Dicke model of 10 qubits

N = 10 qubits with Pauli matrices X, Y, Z couple to an untruncated mode through q = a + a† and y = ΣXᵢ/√N. In units of a's quantum,
H = a†a + 0.75ΣZᵢ + 0.3qy.
Enclose the ground energy E over all spin sectors, and ⟨q²⟩.

Bounds and percentage ranges are rounded outwards (lower ends down, upper ends up). Gaps and percentage errors come from the printed numbers.

With |A|² = A†A, a†a = |a − a†|²/4 + q²/4 − 1/2, so the commuting coordinates x = (q, y) have the potential xᵀKx/4, with K = [1, 0.6; 0.6, 0]. The qubits' splitting is Δ = 1.5. If their total spin were an oscillator (Holstein–Primakoff), the squared frequencies would be the eigenvalues of diag(1, 1.5)(K + diag(0, 1.5)), so z² − 3.25z + 1.71 = 0 and z ≈ 0.660, 2.59. The unrounded roots estimate E as (Σ√z − 2.5)/2 − 7.5 ≈ −7.539077. A product state with ⟨X⟩ = 0, and each mode in its best Gaussian state, gives E ≤ −7.500000. Ritz's method on 891 permutation-symmetric states about it gives E ≤ −7.538807, a gain of C ≈ 0.0388.

From below, subtract |A|²/4 for one operator A on each mode and each qubit, as if the ground state were a Gaussian in x.
For a: A = (a − a†) + 0.953q + 0.248y. Its commutator leaves (0.953 − 1)/2 = −0.0235.
For a qubit: A = −icY + 1.23(X − y/√10) + (0.302q + 1.204y)/√10. Its own X has the weight 1.23 + (1.204 − 1.23)/10 = 1.2274, so c = 1.5/1.2274 ≈ 1.2220955 makes the commutator supply 0.75Z. In the sum over the group, Σ(X − y/√N)² = N − y² and its cross terms cancel, so the group costs 10(c² + 1.23²)/4 ≤ 7.516044.
Let W's rows be the linear forms in x that end each A. What is left of K is
K + diag(0, 1.23²) − WᵀW = [0.000587, 0.000048; 0.000048, 0.00178].
That is positive semidefinite, with the nonzero pivots 5.9e-4, 0.0018, so E ≥ −0.0235 − 7.516044 = −7.539544.

With more digits, and with parts of W left out:
restriction | lower bound | gap/C | time
no x in the mode's A (adiabatic) | −8.001 | 12 | 10 ms
W diagonal | −7.848 | 8.0 | 10 ms
no q in the qubits' A | −7.596 | 1.5 | 10 ms
no y in the mode's A | −7.564 | 0.65 | 10 ms
no restriction | −7.538902 | 0.0024 | 10 ms
The oscillator estimate is too low by 0.45% to 0.70% of C.

Re-optimized squares give H + 0.01q² ≥ −7.527822 and H − 0.01q² ≥ −7.550273. Subtracting E ≤ −7.538807 and dividing shows 1.0985 ≤ ⟨q²⟩ ≤ 1.1466 in the ground state, where a's vacuum has 1.

With one thing changed, and C taken afresh in each row:
change | product state's energy (⟨X⟩ = 0) | oscillator estimate | E | gap/C
mode–qubit couplings × 0.25 | −7.5000000 | −7.5022605 | [−7.5022604, −7.5022597] | 3.1e-4
× 0.5 | −7.5000000 | −7.5091729 | [−7.5091646, −7.5091599] | 5.1e-4
× 0.75 | −7.500000 | −7.521163 | [−7.521116, −7.521090] | 0.0012
× 1.5 | −7.50000 | −7.60058 | [−7.59905, −7.59812] | 0.0095
× 2 | −7.500 | −7.769 | [−7.737, −7.723] | 0.063
each N × 4 | −30.000000 | −30.039077 | [−30.039034, −30.039008] | 6.7e-4
each N × 20 | −150.0000000 | −150.0390769 | [−150.0390685, −150.0390631] | 1.4e-4